Temple–Kato bounds from the top down for a linear rotor in an axial field

(a) A linear rotor has H = L² + V with V = −(1/2) cos θ − (1/4) cos²θ, in units of its rotational constant. E₀ < E₁ < … are its levels among functions of θ alone. Starting from a crude lower bound on E₂, enclose E₁ and then E₀.
(b) As in (a), with V = −cos θ − (1/4) cos²θ.
(c) As in (a), with V = −2 cos θ − (1/4) cos²θ.

Bounds are rounded outwards (lower ones down, upper ones up), and energy variances are rounded up. Gaps and percentages come from the rounded numbers as printed.

(a) Here ∇²ψ = ψ″ + ψ′ cot θ, with weight sin θ. With c = cos θ ∈ [−1, 1], V = −c²/4 − c/2.

Without V, level n is n(n + 1). Since
  V + 3/4 = −c²/4 − c/2 + 3/4 = (1 − c)(c/4 + 3/4) ≥ 0
min–max gives E₂ ≥ 6 − 3/4 = 21/4.

Write η for a state's mean energy and σ² for its variance. For χ = −1/8 + c + c²/8, (H − 2)χ = −c⁴/32 − 5c³/16 + c²/32 + c/16. Averaging over the normalized measure, ⟨cⁿ⁺²⟩/⟨cⁿ⟩ = (n + 1)/(n + 3) and odd moments vanish, so ⟨c²⟩ = 1/3, ⟨c⁴⟩ = 1/5, ⟨c⁶⟩ = 1/7 and ⟨c⁸⟩ = 1/9. Then
  ‖χ‖² = ⟨c⁴/64 + c³/4 + 31c²/32 − c/4 + 1/64⟩ = 1/320 + 31/96 + 1/64 = 41/120
  (χ, (H − 2)χ) = ⟨−c⁶/256 − 9c⁵/128 − 39c⁴/128 + 5c³/64 + 15c²/256 − c/128⟩ = −1/1792 − 39/640 + 5/256 = −47/1120
  ‖(H − 2)χ‖² = ⟨c⁸/1024 + 5c⁷/256 + 49c⁶/512 − 3c⁵/128 − 39c⁴/1024 + c³/256 + c²/256⟩ = 1/9216 + 7/512 − 39/5120 + 1/768 = 43/5760
so η₁ = 2 + (−47/1120)/(41/120) = 2155/1148 and σ₁² = (43/5760)/(41/120) − (141/1148)² < 0.00677. As (H − E₁)(H − 21/4) ≥ 0, E₁ ≥ 2155/1148 − 0.00677/(21/4 − 2155/1148) > 1.8751.

Now E₁ ≥ 9/5 serves in Temple's inequality for the lowest level. For ψ = 1 + c/4, Hψ = −c³/16 − 3c²/8. With the same moments,
  ‖ψ‖² = ⟨c²/16 + c/2 + 1⟩ = 1/48 + 1 = 49/48
  (ψ, Hψ) = ⟨−c⁴/64 − 5c³/32 − 3c²/8⟩ = −1/320 − 1/8 = −41/320
  ‖Hψ‖² = ⟨c⁶/256 + 3c⁵/64 + 9c⁴/64⟩ = 1/1792 + 9/320 = 257/8960
so η = (−41/320)/(49/48) = −123/980 and σ² = (257/8960)/(49/48) − (123/980)² = 741/60025. Thus E₀ ≥ −123/980 − (741/60025)/(9/5 + 123/980) > −0.1320.

Since E₀ ≤ −123/980, also (H + 123/980)(H − E₁) ≥ 0, and χ gives Kato's E₁ ≤ 2155/1148 + 0.00677/(2155/1148 + 123/980) < 1.8806.

So −0.1320 ≤ E₀ ≤ −0.1255, a gap of 1.0% of the zero-point energy (0.622). Numerically (uncertified) E₀ ≈ −0.12760. On the same scale the lower bound misses it by 0.71%, and the upper by 0.34%. The interval 1.8751 ≤ E₁ ≤ 1.8806, around the numerical 1.87656, is 0.27% of the numerical spacing.

(b) With c = cos θ ∈ [−1, 1], V = −c²/4 − c.

Without V, level n is n(n + 1). Since
  V + 5/4 = −c²/4 − c + 5/4 = (1 − c)(c/4 + 5/4) ≥ 0
min–max gives E₂ ≥ 6 − 5/4 = 19/4.

For χ = −1/4 + c + c²/4, (H − 2)χ = −c⁴/16 − c³/2 + c²/16 + c/4. Averaging over the normalized measure, ⟨cⁿ⁺²⟩/⟨cⁿ⟩ = (n + 1)/(n + 3) and odd moments vanish, so ⟨c²⟩ = 1/3, ⟨c⁴⟩ = 1/5, ⟨c⁶⟩ = 1/7 and ⟨c⁸⟩ = 1/9. Then
  ‖χ‖² = ⟨c⁴/16 + c³/2 + 7c²/8 − c/2 + 1/16⟩ = 1/80 + 7/24 + 1/16 = 11/30
  (χ, (H − 2)χ) = ⟨−c⁶/64 − 3c⁵/16 − 15c⁴/32 + c³/4 + 15c²/64 − c/16⟩ = −1/448 − 3/32 + 5/64 = −1/56
  ‖(H − 2)χ‖² = ⟨c⁸/256 + c⁷/16 + 31c⁶/128 − 3c⁵/32 − 63c⁴/256 + c³/32 + c²/16⟩ = 1/2304 + 31/896 − 63/1280 + 1/48 = 67/10080
so η₁ = 2 + (−1/56)/(11/30) = 601/308 and σ₁² = (67/10080)/(11/30) − (15/308)² < 0.0158. As (H − E₁)(H − 19/4) ≥ 0, E₁ ≥ 601/308 − 0.0158/(19/4 − 601/308) > 1.94565.

Now E₁ ≥ 15/8 serves in Temple's inequality for the lowest level. For ψ = 1 + c/2 + c²/8, Hψ = −c⁴/32 − c³/4 − 1/4. With the same moments,
  ‖ψ‖² = ⟨c⁴/64 + c³/8 + c²/2 + c + 1⟩ = 1/320 + 1/6 + 1 = 1123/960
  (ψ, Hψ) = ⟨−c⁶/256 − 3c⁵/64 − 5c⁴/32 − c³/4 − c²/32 − c/8 − 1/4⟩ = −1/1792 − 1/32 − 1/96 − 1/4 = −1571/5376
  ‖Hψ‖² = ⟨c⁸/1024 + c⁷/64 + c⁶/16 + c⁴/64 + c³/8 + 1/16⟩ = 1/9216 + 1/112 + 1/320 + 1/16 = 24083/322560
so η = (−1571/5376)/(1123/960) = −7855/31444 and σ² = (24083/322560)/(1123/960) − (7855/31444)² < 0.00143. Thus E₀ ≥ −7855/31444 − 0.00143/(15/8 + 7855/31444) > −0.25049.

Since E₀ ≤ −7855/31444, also (H + 7855/31444)(H − E₁) ≥ 0, and χ gives Kato's E₁ ≤ 601/308 + 0.0158/(601/308 + 7855/31444) < 1.95848.

So −0.25049 ≤ E₀ ≤ −0.24980, a gap of 0.069% of the zero-point energy (1.00). Numerically (uncertified) E₀ ≈ −0.250000. On the same scale the lower bound misses it by 0.049%, and the upper by 0.020%. The interval 1.94565 ≤ E₁ ≤ 1.95848, around the numerical 1.949712, is 0.58% of the numerical spacing.

(c) With c = cos θ ∈ [−1, 1], V = −c²/4 − 2c.

Without V, level n is n(n + 1). Since
  V + 9/4 = −c²/4 − 2c + 9/4 = (1 − c)(c/4 + 9/4) ≥ 0
min–max gives E₂ ≥ 6 − 9/4 = 15/4.

For χ = −1/2 + c + c²/2, (H − 2)χ = −c⁴/8 − 5c³/4 + c²/8 + c. Averaging over the normalized measure, ⟨cⁿ⁺²⟩/⟨cⁿ⟩ = (n + 1)/(n + 3) and odd moments vanish, so ⟨c²⟩ = 1/3, ⟨c⁴⟩ = 1/5, ⟨c⁶⟩ = 1/7 and ⟨c⁸⟩ = 1/9. Then
  ‖χ‖² = ⟨c⁴/4 + c³ + c²/2 − c + 1/4⟩ = 1/20 + 1/6 + 1/4 = 7/15
  (χ, (H − 2)χ) = ⟨−c⁶/16 − 3c⁵/4 − 9c⁴/8 + 5c³/4 + 15c²/16 − c/2⟩ = −1/112 − 9/40 + 5/16 = 11/140
  ‖(H − 2)χ‖² = ⟨c⁸/64 + 5c⁷/16 + 49c⁶/32 − 9c⁵/16 − 159c⁴/64 + c³/4 + c²⟩ = 1/576 + 7/32 − 159/320 + 1/3 = 41/720
so η₁ = 2 + (11/140)/(7/15) = 425/196 and σ₁² = (41/720)/(7/15) − (33/196)² < 0.0937. As (H − E₁)(H − 15/4) ≥ 0, E₁ ≥ 425/196 − 0.0937/(15/4 − 425/196) > 2.1091.

Now E₁ ≥ 2 serves in Temple's inequality for the lowest level. For ψ = 1 + c + c²/3, (H + 1)ψ = −c⁴/12 − 11c³/12 + c²/12 + c + 1/3. With the same moments,
  ‖ψ‖² = ⟨c⁴/9 + 2c³/3 + 5c²/3 + 2c + 1⟩ = 1/45 + 5/9 + 1 = 71/45
  (ψ, (H + 1)ψ) = ⟨−c⁶/36 − 7c⁵/18 − 35c⁴/36 − c³/2 + 43c²/36 + 4c/3 + 1/3⟩ = −1/252 − 7/36 + 43/108 + 1/3 = 403/756
  ‖(H + 1)ψ‖² = ⟨c⁸/144 + 11c⁷/72 + 119c⁶/144 − 23c⁵/72 − 271c⁴/144 − 4c³/9 + 19c²/18 + 2c/3 + 1/9⟩ = 1/1296 + 17/144 − 271/720 + 19/54 + 1/9 = 1331/6480
so η = −1 + (403/756)/(71/45) = −3949/5964 and σ² = (1331/6480)/(71/45) − (2015/5964)² < 0.0161. Thus E₀ ≥ −3949/5964 − 0.0161/(2 + 3949/5964) > −0.6682.

Since E₀ ≤ −3949/5964, also (H + 3949/5964)(H − E₁) ≥ 0, and χ gives Kato's E₁ ≤ 425/196 + 0.0937/(425/196 + 3949/5964) < 2.2015.

So −0.6682 ≤ E₀ ≤ −0.6621, a gap of 0.38% of the zero-point energy (1.59). Numerically (uncertified) E₀ ≈ −0.66421. On the same scale the lower bound misses it by 0.25%, and the upper by 0.13%. The interval 2.1091 ≤ E₁ ≤ 2.2015, around the numerical 2.16421, is 3.3% of the numerical spacing.